Certifying the spin gap of 1,8-naphthoquinodimethane in the Pariser–Parr–Pople model

The molecule is C₁₂H₁₀, with the SMILES [CH2]c1cccc2cccc([CH2])c12. Its 12 carbons, numbered in that order, have one π orbital each, and the 13 bonds are 1–2–…–11, 2–12, 6–12 and 10–12. The Hamiltonian is H = −t Σ hᵢⱼ + U Σ nᵢ↑nᵢ↓ + Σ Vᵢⱼ(nᵢ − 1)(nⱼ − 1), where hᵢⱼ = Σσ (c†ᵢσ cⱼσ + h.c.) hops along a bond. Here t = 2.4 eV and U = 11.13 eV. The geometry is idealized as flat, with bonds of 1.4 Å, regular rings and radial bonds from the rings. The last sum has each pair of atoms once. At r Å apart, Vᵢⱼ is the Mataga–Nishimoto form U/(1 + Ur/14.4) rounded to 0.01 eV, which at the shortest distances gives 5.35 eV at 1.40 Å, 3.87 eV at 2.425 Å and 3.52 eV at 2.80 Å.

For 12 π electrons in this finite lattice model, E(S) is the lowest energy with total spin S. Which spin lies lowest, and by how much?

Bounds are rounded outwards (lower ones down, upper ones up). Gaps and ratios come from the rounded numbers.

The Hückel levels are ±5.746, ±4.157, ±3.614, ±2.400 (twice) and 0 (twice) eV, so 12 free electrons leave an open shell, with two in the two orbitals at 0 eV. That level is spanned by |1⟩ − |3⟩ + |5⟩ − |7⟩ + |9⟩ − |11⟩ and 3|1⟩ − 2|3⟩ + 2|5⟩ − |7⟩ + |9⟩ − |12⟩. Atoms 1, 3, 5, 7, 9, 11 and 12 form one sublattice, against five in the other, so Ovchinnikov's rule suggests S = 1. The table has the first four of the seven possible spins.

S | multiplets | free electrons | E(S) ≤ (Lanczos vector)
0 | 226,512 | −36.63 | −22.331
1 | 382,239 | −36.63 | −22.605
2 | 196,625 | −31.83 | −19.694
3 | 44,044 | −27.03 | −16.226

The trial states suggest Δ = E(0) − E(1) ≈ 0.274 eV, but a positive lower bound on Δ needs a lower bound on E(0) above −22.605 eV. We minimize ⟨H⟩ over moments for which ⟨A†B⟩ is a positive semidefinite matrix, and verify the dual solution in interval arithmetic. The sector enters as ⟨A†Z⟩ = 0 for Z = Σnᵢ − 12 and the total Sᶻ − S and S⁺, which annihilate a multiplet's top state. Moments are averaged over particle–hole conjugation and the symmetry (1↔11, 2↔10, 3↔9, 4↔8, 5↔7). Rung 0 draws A and B from 1, cᵢσ, nᵢ, nᵢ↑nᵢ↓, cᵢ↑cᵢ↓ and the spins Sᵢ, and each later rung adds a family, all together with adjoints, spin-rotated images and i ↔ j.

rung | added | moments | seconds | E(0) ≥ | E(1) ≥ | Δ ≥ | Δ ≤
0 | – | 169 and 297 | 0.4 | −36.635 | −36.635 | −14.030 | 14.304
1 | nᵢ↓cᵢ↑ on the 12 atoms | 218 and 400 | 0.4 | −26.977 | −26.263 | −4.372 | 3.932
2 | c†ᵢσ cⱼσ′ and cᵢσ cⱼσ′ on the 13 bonds | 505 and 1053 | 3.0 | −25.075 | −24.345 | −2.470 | 2.014
3 | Sᶻᵢcⱼ↑ + S⁻ᵢcⱼ↓ on the 13 bonds | 695 and 1439 | 4.5 | −23.829 | −23.684 | −1.224 | 1.353
4 | nᵢcⱼ↑ on the 13 bonds | 1005 and 2073 | 10 | −23.616 | −23.451 | −1.011 | 1.120
5 | c†ⱼ↓cᵢ↑cᵢ↓ on the 13 bonds | 1435 and 2947 | 23 | −23.546 | −23.354 | −0.941 | 1.023

No rung proves Δ > 0: the last leaves 1.215 eV between the bounds on E(0), which is 4.4 times the expected gap. The differences of each rung's two lower bounds, −0.714, −0.730, −0.145, −0.165 and −0.192 eV from rung 1 on, are only estimates, and rungs 1, 2, 3, 4 and 5 have the sign opposite to the trial states'.

Fixing Sᶻ = 0 alone could never prove this order, since the triplet has such a component too. At rung 4 the bound with no condition on the spin is −23.680 eV, against −23.616 eV for S = 0.

Some uncertified moments at rung 5, beside the symmetry-averaged trial states', are:

moment | S = 0, optimum | S = 0, trial | S = 1, optimum | S = 1, trial
⟨Sᶻ₁⟩ | 0.000 | 0.000 | 0.312 | 0.331
⟨Sᶻ₂⟩ | 0.000 | 0.000 | −0.058 | −0.089
⟨Sᶻ₃⟩ | 0.000 | 0.000 | 0.128 | 0.156
⟨Sᶻ₄⟩ | 0.000 | 0.000 | −0.036 | −0.073
⟨Sᶻ₅⟩ | 0.000 | 0.000 | 0.118 | 0.148
⟨Sᶻ₆⟩ | 0.000 | 0.000 | −0.033 | −0.069
⟨Sᶻ₁₂⟩ | 0.000 | 0.000 | 0.104 | 0.124
⟨h₁₂⟩ | 1.114 | 0.980 | 1.079 | 1.111
⟨h₂₃⟩ | 1.008 | 1.143 | 1.028 | 1.015
⟨h₂,₁₂⟩ | 0.927 | 0.856 | 0.922 | 0.887
⟨h₃₄⟩ | 1.205 | 1.107 | 1.187 | 1.194
⟨h₄₅⟩ | 1.215 | 1.326 | 1.216 | 1.232
⟨h₅₆⟩ | 1.008 | 0.929 | 1.011 | 0.984
⟨h₆,₁₂⟩ | 1.030 | 1.160 | 1.012 | 1.053
electrons per orbital at −3.614 | 1.918 | 1.896 | 1.915 | 1.905
electrons per orbital at −2.400 | 1.859 | 1.849 | 1.833 | 1.854
electrons per orbital at 0.000 | 1.000 | 1.000 | 1.000 | 1.000
electrons per orbital at 2.400 | 0.141 | 0.151 | 0.167 | 0.146

For the plain Hubbard model on the same graph, in units of t, the first rungs give these lower bounds on Δ.

model | E(1) ≤ | E(0) ≤ | difference | rung 1 | rung 2 | rung 3 | rung 4
Hubbard, U = 1t | −12.643 | −12.588 | 0.055 | −0.348 | −0.348 | −0.128 | −0.118
Hubbard, U = 2t | −10.424 | −10.338 | 0.086 | −0.719 | −0.717 | −0.264 | −0.249
Hubbard, U = 4t | −7.176 | −7.051 | 0.125 | −1.286 | −1.259 | −0.475 | −0.449